The saturation field of a Heisenberg magnet on a graph of six sites and eleven bonds

Site i has spin sᵢ and spin vector Sᵢ (ħ = 1). When −BΣᵢ Sᵢᶻ is added, the fully polarized state is a ground state exactly when B ≥ B*. Enclose B* for
  (a) H = 2S₁·S₂ + 2S₂·S₃ + 2S₂·S₄ + 2S₂·S₅ + 2S₂·S₆ + S₃·S₄ + S₃·S₅ + S₃·S₆ + S₄·S₅ + S₄·S₆ + S₅·S₆, with all spins 1/2
  (b) H = S₁·S₂ + 2S₂·S₃ + 2S₂·S₄ + 2S₂·S₅ + 2S₂·S₆ + 2S₃·S₄ + 2S₃·S₅ + 2S₃·S₆ + 2S₄·S₅ + 2S₄·S₆ + 2S₅·S₆, with all spins 1/2
  (c) H = S₁·S₂ + S₂·S₃ + S₂·S₄ + S₂·S₅ + S₂·S₆ + S₃·S₄ + S₃·S₅ + S₃·S₆ + S₄·S₅ + S₄·S₆ + S₅·S₆, with spin 1/2 on sites 1 and 2; 3/2 on sites 3, 4, 5 and 6
  (d) H = S₁·S₂ + S₂·S₃ + S₂·S₄ + S₂·S₅ + S₂·S₆ + S₃·S₄ + S₃·S₅ + S₃·S₆ + S₄·S₅ + S₄·S₆ + S₅·S₆, with all spins 1

Bounds are rounded outwards (lower ones down, upper ones up). Percentages come from the rounded numbers as printed.

(a) Put nᵢ = sᵢ − Sᵢᶻ ≥ 0 and let J be the couplings. Counted from the polarized state, the energy is Σ Jnᵢnⱼ + Σ (B − Σⱼ Jsⱼ)nᵢ plus the transverse exchange. With |A|² = A†A, that exchange is the cross part of W/2, where
  W = (2/5)|5S₁⁺ + S₂⁺|² + (1/10)|4S₂⁺ + 5S₃⁺ + 5S₄⁺ + 5S₅⁺ + 5S₆⁺|² + (1/2)|3S₃⁺ − S₄⁺ − S₅⁺ − S₆⁺|² + |2S₄⁺ − S₅⁺ − S₆⁺|² + 3|S₅⁺ − S₆⁺|².
The rest of W is Σ κᵢSᵢ⁻Sᵢ⁺, and Sᵢ⁻Sᵢ⁺ = nᵢ(2sᵢ + 1 − nᵢ) ≤ 2sᵢnᵢ. Both W and Σ Jnᵢnⱼ are nonnegative and can be dropped. So no number of flips lowers the energy once B ≥ Σⱼ Jsⱼ + κᵢsᵢ at every site:
site | Σⱼ Jsⱼ | κᵢ | field
1 | 1 | 10 | 6
2 | 5 | 2/5 + 8/5 = 2 | 6
3 | 5/2 | 5/2 + 9/2 = 7 | 6
4 | 5/2 | 5/2 + 1/2 + 4 = 7 | 6
5 | 5/2 | 5/2 + 1/2 + 1 + 3 = 7 | 6
6 | 5/2 | 5/2 + 1/2 + 1 + 3 = 7 | 6
So B* ≤ 6.

One magnon, made by Σ uᵢSᵢ⁻, lowers the energy if B < Σ Jsᵢsⱼ(uᵢ − uⱼ)²/Σ sᵢuᵢ². With u = (−1, 5, −1, −1, −1, −1),
  B* ≥ [(5/2)·6²]/[(5/2)·1² + (1/2)·5²] = 6. The bounds meet, so B* = 6.

(b) Now
  W = (1/10)|10S₁⁺ + S₂⁺|² + (1/3)|2S₂⁺ + 3S₃⁺ + 2S₄⁺ + 2S₅⁺ + 2S₆⁺|² + (1/15)|2S₂⁺ + 5S₄⁺ + 2S₅⁺ + 2S₆⁺|² + (1/30)|3S₂⁺ + 4S₅⁺ + 4S₆⁺|² + (1/195)|13S₅⁺ − 2S₆⁺|² + (11/13)|S₆⁺|².
It is enough that B reach these fields:
site | Σⱼ Jsⱼ | κᵢ | field
1 | 1/2 | 10 | 11/2
2 | 9/2 | 1/10 + 4/3 + 4/15 + 3/10 = 2 | 11/2
3 | 4 | 3 | 11/2
4 | 4 | 4/3 + 5/3 = 3 | 11/2
5 | 4 | 4/3 + 4/15 + 8/15 + 13/15 = 3 | 11/2
6 | 4 | 4/3 + 4/15 + 8/15 + 4/195 + 11/13 = 3 | 11/2
So B* ≤ 11/2.

With u = (−1, 8, −2, −2, −2, −2),
  B* ≥ [(1/4)·9² + 2·10²]/[(1/2)·1² + (1/2)·8² + 2·2²] = 881/162 ≥ 5.4382.

Hence 5.4382 ≤ B* ≤ 5.5, a gap of 1.1% of the lower bound. Numerically (uncertified) B* ≈ 5.4495, so the upper bound has 82% of the slack.

(c) Now
  W = (1/13)|13S₁⁺ + S₂⁺|² + (1/12)|3S₂⁺ + 4S₃⁺ + 3S₄⁺ + 3S₅⁺ + 3S₆⁺|² + (1/84)|3S₂⁺ + 7S₄⁺ + 3S₅⁺ + 3S₆⁺|² + (1/546)|6S₂⁺ + 13S₅⁺ + 13S₆⁺|² + (1/6)|S₅⁺ − S₆⁺|².
It is enough that B reach these fields:
site | Σⱼ Jsⱼ | κᵢ | field
1 | 1/2 | 13 | 7
2 | 13/2 | 1/13 + 3/4 + 3/28 + 6/91 = 1 | 7
3 | 5 | 4/3 | 7
4 | 5 | 3/4 + 7/12 = 4/3 | 7
5 | 5 | 3/4 + 3/28 + 13/42 + 1/6 = 4/3 | 7
6 | 5 | 3/4 + 3/28 + 13/42 + 1/6 = 4/3 | 7
So B* ≤ 7.

With u = (−1, 8, −1, −1, −1, −1),
  B* ≥ [(13/4)·9²]/[(13/2)·1² + (1/2)·8²] = 1053/154 ≥ 6.8376.

Hence 6.8376 ≤ B* ≤ 7, a gap of 2.4% of the lower bound. Numerically B* ≈ 7.0000, so the lower bound has all of the slack.

(d) Now
  W = (1/5)|5S₁⁺ + S₂⁺|² + (1/2)|S₂⁺ + 2S₃⁺ + S₄⁺ + S₅⁺ + S₆⁺|² + (1/30)|3S₂⁺ + 5S₄⁺ + 5S₅⁺ + 5S₆⁺|² + (1/6)|2S₄⁺ − S₅⁺ − S₆⁺|² + (1/2)|S₅⁺ − S₆⁺|².
It is enough that B reach these fields:
site | Σⱼ Jsⱼ | κᵢ | field
1 | 1 | 5 | 6
2 | 5 | 1/5 + 1/2 + 3/10 = 1 | 6
3 | 4 | 2 | 6
4 | 4 | 1/2 + 5/6 + 2/3 = 2 | 6
5 | 4 | 1/2 + 5/6 + 1/6 + 1/2 = 2 | 6
6 | 4 | 1/2 + 5/6 + 1/6 + 1/2 = 2 | 6
So B* ≤ 6.

With u = (−1, 5, −1, −1, −1, −1),
  B* ≥ [5·6²]/[5·1² + 5²] = 6. The bounds meet, so B* = 6.